Local-energy lower bounds in the singlet M = 0⁺ sector of a two-dimensional trion X⁻ with masses 1 : 1 : 8

Particles 1 and 2 are electrons of mass 1, and 3 is a hole of mass 8. They move in a continuous plane with parabolic bands and 1/r potentials. With ħ = e²/ε = 1,
H = p₁²/2 + p₂²/2 + p₃²/16 − 1/r₁ − 1/r₂ + 1/r₁₂,
where r₁ and r₂ are measured from particle 3 and p₃ = −p₁ − p₂.
The singlet M = 0⁺ sector has angular momentum 0, even parity under reflection and symmetry in the positions of 1 and 2. Its continuum starts at E∞ = −16/9, the 1s energy of the exciton (1, 3), whose reduced mass is 8/9. Bound the bottom E₁ of its spectrum from below without knowing any higher level, with gaps relative to |E∞|.

Bounds and the final range are rounded outwards (lower ends down, upper ends up). Gaps come from the printed numbers.

Barta's inequality. Take φ = exp(−S), which needn't be normalizable. Writing ψ = φf gives ⟨H⟩ = ∫ |φ|² Σᵢ|∇ᵢf|²/(2mᵢ) + ⟨Hφ/φ⟩, so E₁ is at least the infimum of the local energy Hφ/φ = V + Σᵢ(ΔᵢS − |∇ᵢS|²)/(2mᵢ). The poles of the potential V cancel if S's slope in each distance is exactly that pair's reduced mass times its attraction, divided by ½ (in a plane), here (8/9) × 1/0.5 and −0.5 × 1/0.5. That gives S₀ = (16/9)r₁ + (16/9)r₂ − r₁₂ and, with θᵢ the angle at particle i,
Hφ/φ = −41/9 + (16/9) cos θ₁ + (16/9) cos θ₂ − (32/81) cos θ₃.
This is least on a straight line, since a stationary triangle would need all three cosines' coefficients to share a strict sign. With particle 1, 2 or 3 in the middle it is −401/81, −401/81 or −49/81, so E₁ ≥ −401/81. Dropping the repulsion and p₃² gives −4, which is better. From above, 154 Hylleraas terms give E₁ ≤ −1.9833.

Cubic corrections. Take S = S₀ + P/(ℓ² + r₁² + r₂²) with ℓ = 1, where the cubic P leaves those slopes unchanged wherever two particles meet. Hφ/φ is concave in P, so the best P solves a convex problem. Its terms were dropped one at a time, always the one least missed on a sample of triangles. The table admits them in the reverse order, and gives the best bound so far:
term added | E₁ ≥ | gap/|E∞|
(r₁ + r₂)(r₁r₂ − r₁₂²) | −401/81 | 1.7
r₁₂² | −3.98 | 1.1
(r₁³ + r₂³) | −3.32 | 0.75
r₁₂³ | −3.29 | 0.74
[r₁r₂(r₁ + r₂ − r₁₂) + r₁₂(r₁² + r₂²)/2] | −3.05 | 0.60
(r₁² + r₂²) | −2.983 | 0.56
With all the terms, ℓ = 0.1 gives −3.84, ℓ = 0.3 gives −3.43, ℓ = 0.6 gives −3.17 and ℓ = 3 gives −3.32.

Certificates. Clearing denominators turns Hφ/φ − E into a polynomial of degree 11, and its Bernstein coefficients are checked to be nonnegative on boxes of size and shape that cover all triangles, however large. With P's coefficients rounded, which can cost a little,
P = 0.53r₁₂² − 0.47(r₁ + r₂)(r₁r₂ − r₁₂²) proves E₁ ≥ −3.99;
P = 0.57r₁₂² − 0.56(r₁³ + r₂³) − 0.27(r₁ + r₂)(r₁r₂ − r₁₂²) proves E₁ ≥ −3.34;
P = 0.37(r₁² + r₂²) + 0.47r₁₂² − 1.1(r₁³ + r₂³) − 0.44r₁₂³ − 0.73(r₁ + r₂)(r₁r₂ − r₁₂²) + 0.82[r₁r₂(r₁ + r₂ − r₁₂) + r₁₂(r₁² + r₂²)/2] proves E₁ ≥ −3.03. On a few triangles, the local energy of S₀ compares as follows with that for the last P, whose three parts use the unrounded slopes:
r₁, r₂, r₁₂ | Hφ/φ for S₀ | S's three slopes | V | terms linear in S | quadratic term | Hφ/φ
0.3, 0.6, 0.3 | −4.95 | 1.76, 1.38, −0.590 | −1.67 | 2.71 | −3.69 | −2.65
0.3, 0.6, 0.6 | −2.65 | 1.78, 1.43, −0.370 | −3.33 | 3.56 | −2.53 | −2.30
0.3, 0.6, 0.9 | −0.60 | 1.87, 1.55, −0.313 | −3.89 | 4.03 | −1.98 | −1.84
0.6, 0.9, 1.2 | −1.68 | 1.61, 1.15, −0.128 | −1.94 | 1.02 | −1.88 | −2.80
0.6, 3, 3 | −2.68 | 1.91, 0.520, −0.125 | −1.667 | 1.750 | −2.147 | −2.064
1.2, 1.5, 0.3 | −4.95 | 1.46, 1.05, −0.705 | 1.8333 | −1.0216 | −2.7865 | −1.9748

What holds the cubic bound down at ℓ = 1. The dual optimum (uncertified) is a distribution over the triangles where Hφ/φ is least, here with r₁ ≤ r₂. Each row merges nearby triangles and shows the heaviest:
weight | r₁, r₂, r₁₂
45% | 0.72, 0.72, 1.30
24% | infinitely large, as 1.00 : 1.00 : ≈ 0 (flat)
17% | ≈ 0, 0.666, 0.666 (flat)
11% | 0.326, 0.326, ≈ 0 (flat)
3% | infinitely large, as ≈ 0 : 1.00 : 1.00 (flat)
< 1% | all others

Higher degrees. Take S = S₀ + P/(ℓ² + r₁² + r₂²)ⁿ, with P of degree 2n + 1 and ℓ from a coarse scan:
n | coefficients | ℓ | E₁ ≥ | gap/|E∞| | seconds
1 | 6 | 1 | −2.983 | 0.56 | 0.4
2 | 23 | 1 | −2.186 | 0.11 | 1
3 | 55 | 0.9 | −2.0339 | 0.028 | 7
4 | 106 | 0.6 | −2.0015 | 0.010 | 40
So −2.0015 ≤ E₁ ≤ −1.9833. The binding energy lies between 0.2055 and 0.2238.